Limits on short-range order in an alloy on the honeycomb bilayer

The infinite honeycomb bilayer consists of the integer points (x, y, z) with z = 0 or 1 and x − y not divisible by 3, with metric R² = x² + xy + y² + z². A fraction θ of the sites hold solute atoms (n = 1), and the rest host atoms (n = 0). Each symmetry class of pairs has a mean P = ⟨nᵢnⱼ⟩ and a Warren–Cowley parameter α = (P − θ²)/(θ − θ²).

class | R² | example | pairs per site
1 | 1 | (1,0,0) to (0,1,0), Δz = 0 | 3/2
1′ | 1 | (1,0,0) to (1,0,1), Δz = ±1 | 1/2
2 | 2 | (0,1,0) to (1,0,1) | 3/2
3 | 3 | (2,0,0) to (0,1,0) | 3

Bound α₃ from both sides, over all arrangements with (θ, α₁, α₁′, α₂) = (1/5, 0.6, −0.25, 0.1), (2/5, 0, −0.4, −0.2) or (2/5, 0.75, 0.7, 0.75).

An inequality that holds in every state of a small cluster can be averaged over all the cluster's symmetry images. That makes it a linear constraint on the moments (θ, P₁, P₁′, P₂, P₃) in any configuration, periodic or not. Below, a, b, c, … are the values on a cluster's sites, in order, and brackets give the classes of their pairs. Coexisting domains of periodic structures attain any weighted mean of their moments.

For (1/5, 0.6, −0.25, 0.1), P = (1 + 4α)/25.
Trivially P₁ ≥ 0, so α₁ ≥ −1/4. Let I be the pure host, with moments (0, 0, 0, 0, 0). Let II be solute atoms only where x − y ≡ 1, 5 mod 9 (12-site cell), with moments (1/3, 0, 1/3, 0, 1/9). The mixture (2/5) I + (3/5) II attains it.
On the pair a (1,0,0), b (0,1,0) [in class 1], L₁ = ⟨a(1−b)⟩ = θ − P₁ ≥ 0.
P₁ = θ − L₁ ≤ 1/5, so α₁ ≤ 1. Let III be the pure solute, with moments (1, 1, 1, 1, 1). The mixture (4/5) I + (1/5) III attains it.

Now fix α₁ = 0.6, so that P₁ = 17/125.
Trivially P₁′ ≥ 0, so α₁′ ≥ −1/4. Let IV be solute atoms only where x − 7y + 2z ≡ 0, 2, 3, 6, 10, 13, 16, 20, 23 mod 24 (32-site cell), with moments (3/8, 1/8, 0, 1/8, 1/24). Let V be solute atoms only where z ≡ 0 mod 2 (4-site cell), with moments (1/2, 1/2, 0, 0, 1/2). The mixture (67/125) I + (32/125) IV + (26/125) V attains it.
On (1,0,0), (1,0,1) [in class 1′], L₂ = ⟨b(1−a)⟩ = θ − P₁′ ≥ 0.
P₁′ = θ − L₂ ≤ 1/5, so α₁′ ≤ 1. Let VI be solute atoms only where x − y ≡ 1 mod 3 (4-site cell), with moments (1/2, 0, 1/2, 0, 1/2). The mixture (92/125) I + (16/125) VI + (17/125) III attains it.

Now fix α₁′ = −0.25, so that P₁ = 17/125 and P₁′ = 0.
Trivially P₂ ≥ 0, so α₂ ≥ −1/4. Let VII be solute atoms only where x + y + 3z ≡ 0, 1 mod 6 (24-site cell), with moments (1/3, 2/9, 0, 0, 1/9). The mixture (51/125) I + (72/125) VII + (2/125) V attains it.
On the right triangle a (1,0,0), b (0,1,0), c (1,0,1) [ab in class 1; ac in 1′; bc in 2], the integer N = a−b+c has ⟨N⟩ = θ and ⟨N²⟩ = 3θ − 2P₁ + 2P₁′ − 2P₂, so N(N−1) ≥ 0 gives L₃ = θ − P₁ + P₁′ − P₂ ≥ 0.
P₂ = θ − P₁ + P₁′ − L₃ ≤ 8/125, so α₂ ≤ 3/20. Let VIII be solute atoms only where x − y + z ≡ 0, 1 mod 3 (4-site cell), with moments (1/2, 0, 0, 1/2, 1/2). The mixture (3/5) I + (16/125) VIII + (34/125) V attains it.

Now fix α₂ = 0.1, so that P₁ = 17/125, P₁′ = 0 and P₂ = 7/125.
On (1,0,0), (2,0,0), (0,1,0) [ab, ac in 1; bc in 3], (b+c−a)(b+c−a−1) ≥ 0 gives L₄ = θ − 2P₁ + P₃ ≥ 0.
P₃ = 2P₁ + L₄ − θ ≥ 9/125, so α₃ ≥ 1/5. Let IX be solute atoms only where x − y + 2z ≡ 0, 1, 2 mod 6 (8-site cell), with moments (1/2, 1/3, 0, 1/6, 1/6). The mixture (72/125) I + (9/125) VII + (42/125) IX + (2/125) V attains it.
On (2,0,0), (0,1,0) [in class 3], L₅ = ⟨b(1−a)⟩ = θ − P₃ ≥ 0.
P₃ = θ − L₅ ≤ 1/5, so α₃ ≤ 1. Let X be solute atoms only where x − y − z ≡ 0 mod 3 (4-site cell), with moments (1/4, 0, 0, 0, 1/4). The mixture (73/125) I + (4/125) X + (14/125) VIII + (34/125) V attains it. These bounds on α₃ span 64% of a lone pair's range, −1/4 to 1. They rule out α₃ = 0.

For (2/5, 0, −0.4, −0.2), P = (4 + 6α)/25, so P₁ = 4/25, P₁′ = 8/125 and P₂ = 14/125.
On the tetrahedron a (1,−1,0), b (2,0,0), c (0,1,0), d (1,0,1) [ad, bd, cd in 2; ab, ac, bc in 3], N = a+b+c+d has ⟨N⟩ = 4θ and ⟨N²⟩ = 4θ + 6P₂ + 6P₃, so (N−1)(N−2) ≥ 0 gives L₆ = 1 − 4θ + 3P₂ + 3P₃ ≥ 0.
P₃ = (4θ + L₆ − 1 − 3P₂)/3 ≥ 11/125, so α₃ ≥ −3/10. Let XI be solute atoms only where x − z ≡ 0 mod 3 (12-site cell), with moments (1/3, 1/9, 0, 1/9, 0). Let XII be solute atoms only where 2x − 5y + 12z ≡ 1, 2, 4, 5, 13, 17 mod 24 (32-site cell), with moments (3/8, 1/24, 1/4, 0, 1/6). Let XIII be solute atoms only where x + y ≡ 0 mod 2 (8-site cell), with moments (1/2, 1/6, 1/2, 1/6, 1/6). The mixture (33/125) XI + (64/375) XII + (104/375) IV + (16/375) XIII + (92/375) IX attains it.
P₃ = θ − L₅ ≤ 2/5, so α₃ ≤ 1. The mixture (9/125) I + (32/125) X + (28/125) VIII + (16/125) VI + (8/25) V attains it. These bounds on α₃ span 78% of a lone pair's range, −2/3 to 1.

For (2/5, 0.75, 0.7, 0.75), P = (4 + 6α)/25, so P₁ = 17/50, P₁′ = 41/125 and P₂ = 17/50.
On a (1,−1,0), b (1,0,0), c (2,0,0), d (0,1,0), e (1,0,1) [ab, bc, bd in 1; be in 1′; ae, ce, de in 2; ac, ad, cd in 3], N = a−b+c+d−e has ⟨N⟩ = θ and ⟨N²⟩ = 5θ − 6P₁ + 2P₁′ − 6P₂ + 6P₃, so N(N−1) ≥ 0 gives L₇ = 2θ − 3P₁ + P₁′ − 3P₂ + 3P₃ ≥ 0.
P₃ = (3P₁ + 3P₂ + L₇ − 2θ − P₁′)/3 ≥ 38/125, so α₃ ≥ 3/5. Let XIV be solute atoms only where x − y ≡ 1, 2 mod 6 (8-site cell), with moments (1/2, 1/3, 1/2, 1/3, 1/6). The mixture (21/50) I + (27/125) XI + (9/125) XIV + (73/250) III attains it.
P₃ = θ − L₅ ≤ 2/5, so α₃ ≤ 1. The mixture (63/125) I + (9/125) VIII + (6/125) VI + (9/125) V + (38/125) III attains it. These bounds on α₃ span 24% of a lone pair's range, −2/3 to 1. They rule out α₃ = 0.

The searches whose results were kept took 0.03 s, with candidate clusters and inequalities already listed.